Weighted cluster bounds for the attractive Hubbard model on a chain with triangles, 8-rings and five sites per cell at n = 3/5

Spin-½ electrons move on an infinite one-dimensional lattice with sites A, B, C, D and E in each cell. Each cell's bonds, with the far end's cell offset in brackets, are of four types:
  α: A–C
  β: A–D, C–D
  γ: A–E, B–C
  δ: B–E(1), E–B(1)
Coordination numbers are 3 for A, B, C and E, and 2 for D.

  H = −Σ_bonds t T_ij + Σ_sites U d_i,

with T_ij = Σ_σ (c†_iσ c_jσ + h.c.), n_i = n_i↑ + n_i↓ and d_i = n_i↑ n_i↓. Here t = 1 and U = −1. There are n = 3/5 electrons per site, or 3 per cell, and e is the ground-state energy per site. How well do clusters of 2 to 7 sites, and stars, bound e from below?

Bounds are rounded outwards (lower ones down, upper ones up), and levels are rounded down unless marked “about”; a tiny safety margin can shift even round values. Unless stated otherwise, gaps and percentages come from the printed numbers.

Single bonds. Sharing each site's terms equally among its bonds writes H − μ Σ n_i, with μ = −3.2, as a sum of two-site operators h.
  α, 1 per cell (1 = A, 2 = C): h = −T_12 − (1/3)(d_1 + d_2) + (16/15)(n_1 + n_2). With N = 0 to 4 electrons the lowest levels are 0, 1/15, 59/30 − (1/6)√145 ≥ −0.0403, 28/15 and 3.6.
  β, 2 per cell (1 = A, 2 = D): h = −T_12 − (1/3) d_1 − 0.5 d_2 + (16/15) n_1 + 1.6 n_2. The levels are 0, 4/3 − (1/15)√241 ≥ 0.2983, 0.3868, 77/30 and 4.5.
  γ, 2 per cell (1 = A, 2 = E): the same h as α.
  δ, 2 per cell (1 = B, 2 = E): the same h as α.
A cell has ⟨Σ n_i⟩ = 3, so e ≥ [−0.0403 + 2 × (0) + 2 × (−0.0403) + 2 × (−0.0403) − 3.2 × 3]/5 = −1.9603.

Stars. Give each site its own terms, with μ = −1, and half of each of its bonds. Its neighbours then enter through a single orbital 2, with hopping ½√(Σt²).
  A and C: Σt² = 3 × 1², so h = −√0.75 T_12 − d_1 + n_1, with lowest levels 0, −0.5, −1.0915, 1 − 0.5√3 ≥ 0.1339 and 1 for N = 0 to 4.
  B and E: Σt² = 3 × 1², so h = −√0.75 T_12 − d_1 + n_1, with lowest levels 0, −0.5, −1.0915, 1 − 0.5√3 ≥ 0.1339 and 1 for N = 0 to 4.
  D: Σt² = 2 × 1², so h = −√0.5 T_12 − d_1 + n_1, with lowest levels 0, 0.5 − 0.5√3 ≥ −0.3661, −0.8020, 1 − 0.5√2 ≥ 0.2928 and 1 for N = 0 to 4.
So e ≥ [2 × (−1.0915) + 2 × (−1.0915) − 0.8020 − 1 × 3]/5 = −1.6336.

Upper bounds come from trial states. Uncorrelated sites, filled at random so as to minimize just the on-site terms, have energy −0.3. A Hartree–Fock state with no appreciable local spins and about equal densities on equivalent sites gives e ≤ −1.4011. Matrix-product states of bond dimension 16, 40 and 100 give e ≤ −1.3522, −1.3815 and −1.4002. A gap is the distance from a lower bound to −1.4011, relative to the energy −0.3 + 1.4011 = 1.1011 gained over the uncorrelated sites.

Anderson's clusters. Averaging a ground state over the lattice's symmetries keeps its energy and gives equivalent terms equal means. The equivalent sites are A ~ C and B ~ E. So if a cluster operator h has the same total coefficient, for each type of term, as one cell of H − μ Σ n_i, then 5e − 3μ = ⟨h⟩, which is at least the lowest level λ of h over all sectors of particle number and Sᶻ. Each bound has its own best μ, and a cluster's means refer to a mixture of the lowest states of h with the right density. Several clusters (I, II, …) may share h, and then their λ add. In equal sharing, each of them counts once for every symmetric copy that it has per cell. The table gives the lower bound on e when each total is shared equally, and when the shares are optimized. Sites are named by position, so B1 is site B of cell 1.
row | sites | shape | bonds | largest sector | equal weights | optimized | gap | seconds
(a) | A0 C0 D0; A0 E0 B1; A0 B0 C0 | triangle; path; path | 1α 2β; 1γ 1δ; 1α 1γ | 9 | −1.9592 | −1.8159 | 38% | 0.2
(b) | A0 C0 D0; A0 E0 B1; A0 D0 E0 | triangle; path; path | 1α 2β; 1γ 1δ; 1β 1γ | 9 | −2.0053 | −1.8193 | 38% | 0.2
(c) | A0 B0 C0 D0; B0 A1 E1 B2 | triangle, one dangling site; star | 1α 2β 1γ; 1γ 2δ | 36 | −1.7330 | −1.6035 | 18% | 0.2
(d) | A0 B0 C0 D0 E1; B0 A1 C1 E1 B2 | triangle, two dangling sites; tree | 1α 2β 1γ 1δ; 1α 1γ 2δ | 100 | −1.7002 | −1.5663 | 15% | 0.5
(e) | A0 B0 C0 D0 E1; B0 A1 D1 E1 B2 | triangle, two dangling sites; tree | 1α 2β 1γ 1δ; 1β 1γ 2δ | 100 | −1.6794 | −1.5599 | 14% | 0.4
(f) | B0 A1 C1 D1 E1 B2 | triangle, three dangling sites | 1α 2β 1γ 2δ | 400 | −1.6394 | −1.5235 | 11% | 0.3
(g) | B0 A1 B1 C1 D1 E1 B2 | triangle, four dangling sites | 1α 2β 2γ 2δ | 1225 | −1.6327 | −1.5197 | 11% | 0.8
Optimized, (c) with 4 sites beats every equal-weight row.

Number the sites as listed, from 1. Row (a) has bonds α 12, β 13 23 in I, γ 12, δ 23 in II and α 13, γ 23 in III. Its optimized weights, at μ = −2.83, round to
  h on I = 0.37 T_12 − 2(T_13 + T_23)/2 − d_3 + 0.74(n_1 + n_2)/2 + 2.83 n_3.
  h on II = −1.71 T_12 − 2 T_23 − 0.53 d_1 − 1.8 d_2 − 0.44 d_3 + 1.51 n_1 + 3.83 n_2 + 1.7 n_3.
  h on III = −1.37 T_13 − 0.29 T_23 − 0.63 d_1 − 0.84 d_3 + 0.24 d_2 + 1.52 n_1 + 1.89 n_3 + 0.13 n_2.
With 0, 1, 2, … electrons the lowest levels are about 0.000, 0.000, 0.000, 0.003, 0.003, 3.34, 6.14 on I; 0.00, −0.13, −0.590, 0.85, 2.03, 7.05, 11.31 on II; 0.000, 0.001, −0.002, 0.30, 0.72, 3.49, 5.85 on III. The proved minima give e ≥ [−0.0001 − 0.5897 − 0.0019 − 2.83 × 3]/5 ≥ −1.8164. A separate certificate, not shown, has less rounded coefficients, and its own minima over all particle numbers give −1.8159.

Row (e) has bonds α 13, β 14 34, γ 23, δ 25 in I and β 23, γ 24, δ 14 45 in II. Its optimized weights, at μ = −1.62, round to
  h on I = −T_13 − 0.09 T_14 − 1.19 T_34 − 1.22 T_23 − 0.78 T_25 − 0.16 d_1 − 1.8 d_3 − 0.77 d_2 + 0.17 d_5 − 1.07 d_4 + 0.29 n_1 + 2.23 n_3 + 1.24 n_2 + 0.45 n_5 + 0.93 n_4.
  h on II = −0.72 T_23 − 0.78 T_24 − 1.22(T_14 + T_45)/2 − 0.04 d_2 − 0.13(d_1 + d_5)/2 − 1.27 d_4 + 0.07 d_3 + 0.72 n_2 + 0.12(n_1 + n_5)/2 + 1.43 n_4 + 0.69 n_3.
The levels are about 0.00, −0.74, −1.752, −1.749, −1.747, −1.26, −1.04, 0.15, 1.30, 4.28, 6.65 on I; 0.00, −0.54, −1.191, −1.189, −1.189, −1.152, −1.149, −0.06, 0.95, 2.81, 4.55 on II. The proved minima give e ≥ [−1.7519 − 1.1907 − 1.62 × 3]/5 ≥ −1.5606. A separate certificate with less rounded coefficients gives −1.5599.

Row (f) has bonds α 23, β 24 34, γ 25, δ 15 56. Its optimized weights, at μ = −1.9, round to
  h = −T_23 − 1.84 T_24 − 0.16 T_34 − 2 T_25 − 2(T_15 + T_56)/2 − 2.07 d_2 + 0.07 d_3 − 0.19(d_1 + d_6)/2 − 1.81 d_5 − d_4 + 3.3 n_2 + 0.5 n_3 + (n_1 + n_6)/2 + 2.8 n_5 + 1.9 n_4.
The levels are about 0.00, −0.81, −1.918, −1.902, −1.917, −1.45, −1.03, −0.07, 0.83, 3.12, 5.04, 9.91, 14.00. The proved minimum gives e ≥ [−1.9179 − 1.9 × 3]/5 ≥ −1.5236. A separate certificate with less rounded coefficients gives −1.5235.

Row (g) has bonds α 24, β 25 45, γ 26 34, δ 16 67. In its certificate, at μ = −1.71, h is the sum over rows of the coefficient times the average of the operators.
operators | equal share | mean at equal shares (uncertified) | optimized coefficient, rounded
T_ij on β bonds, total −2:
  T_25 | 1/2 | 0.97 | −1.69
  T_45 | 1/2 | 1.23 | −0.31
T_ij on γ bonds, total −2:
  T_26 | 1/2 | 0.77 | −1.82
  T_34 | 1/2 | 0.89 | −0.18
d_i on A and C, total −2:
  d_2 | 1/2 | 0.11 | −1.6
  d_4 | 1/2 | 0.19 | −0.4
d_i on B and E, total −2:
  d_1, d_7 | 1/2 | 0.05 | −0.45
  d_3 | 1/4 | 0.05 | 0.01
  d_6 | 1/4 | 0.29 | −1.56
n_i on A and C, total 3.42:
  n_2 | 1/2 | 0.59 | 2.72
  n_4 | 1/2 | 0.81 | 0.7
n_i on B and E, total 3.42:
  n_1, n_7 | 1/2 | 0.41 | 0.89
  n_3 | 1/4 | 0.31 | −0.03
  n_6 | 1/4 | 1.06 | 2.56
The terms that leave no choice add −T_24 − 2(T_16 + T_67)/2 − d_5 + 1.71 n_5.
The levels are about 0.00, −0.93, −2.12, −2.27, −2.468, −2.466, −2.464, −2.10, −1.84, −0.76, 0.09, 2.19, 3.96, 8.34, 12.10. The proved minimum gives e ≥ [−2.4685 − 1.71 × 3]/5 = −1.5197. Equal weights let ⟨n_6⟩ exceed ⟨n_3⟩ by 0.75, and the optimum brings both to about 0.60.

Reweighting (g) gains 0.1130, or 49% of its gap at equal weights. By the unrounded bounds of separate runs, reweighting only n_i gives 63% of that gain, only d_i gives 40% and only T_ij gives 8%. Reweighting all but n_i gives 48%, all but d_i gives 90% and all but T_ij gives 68%.

The gap 0.1186 of (g) splits among the terms of H by the difference of their uncertified means:
term | coefficient per site | mean in the bound | in the best trial state | part of the gap
T_ij on α bonds | −0.2 | 1.145 | 1.156 | −0.002
T_ij on β bonds | −0.4 | 1.047 | 1.076 | −0.012
T_ij on γ bonds | −0.4 | 0.867 | 0.759 | 0.043
T_ij on δ bonds | −0.4 | 1.036 | 0.862 | 0.070
d_i on A and C | −0.4 | 0.137 | 0.110 | 0.011
d_i on B and E | −0.4 | 0.107 | 0.088 | 0.008
d_i on D | −0.2 | 0.065 | 0.059 | 0.001

Result: −1.5197 ≤ e ≤ −1.4011, a gap of 11%. The lower bound comes from row (g), as worked above.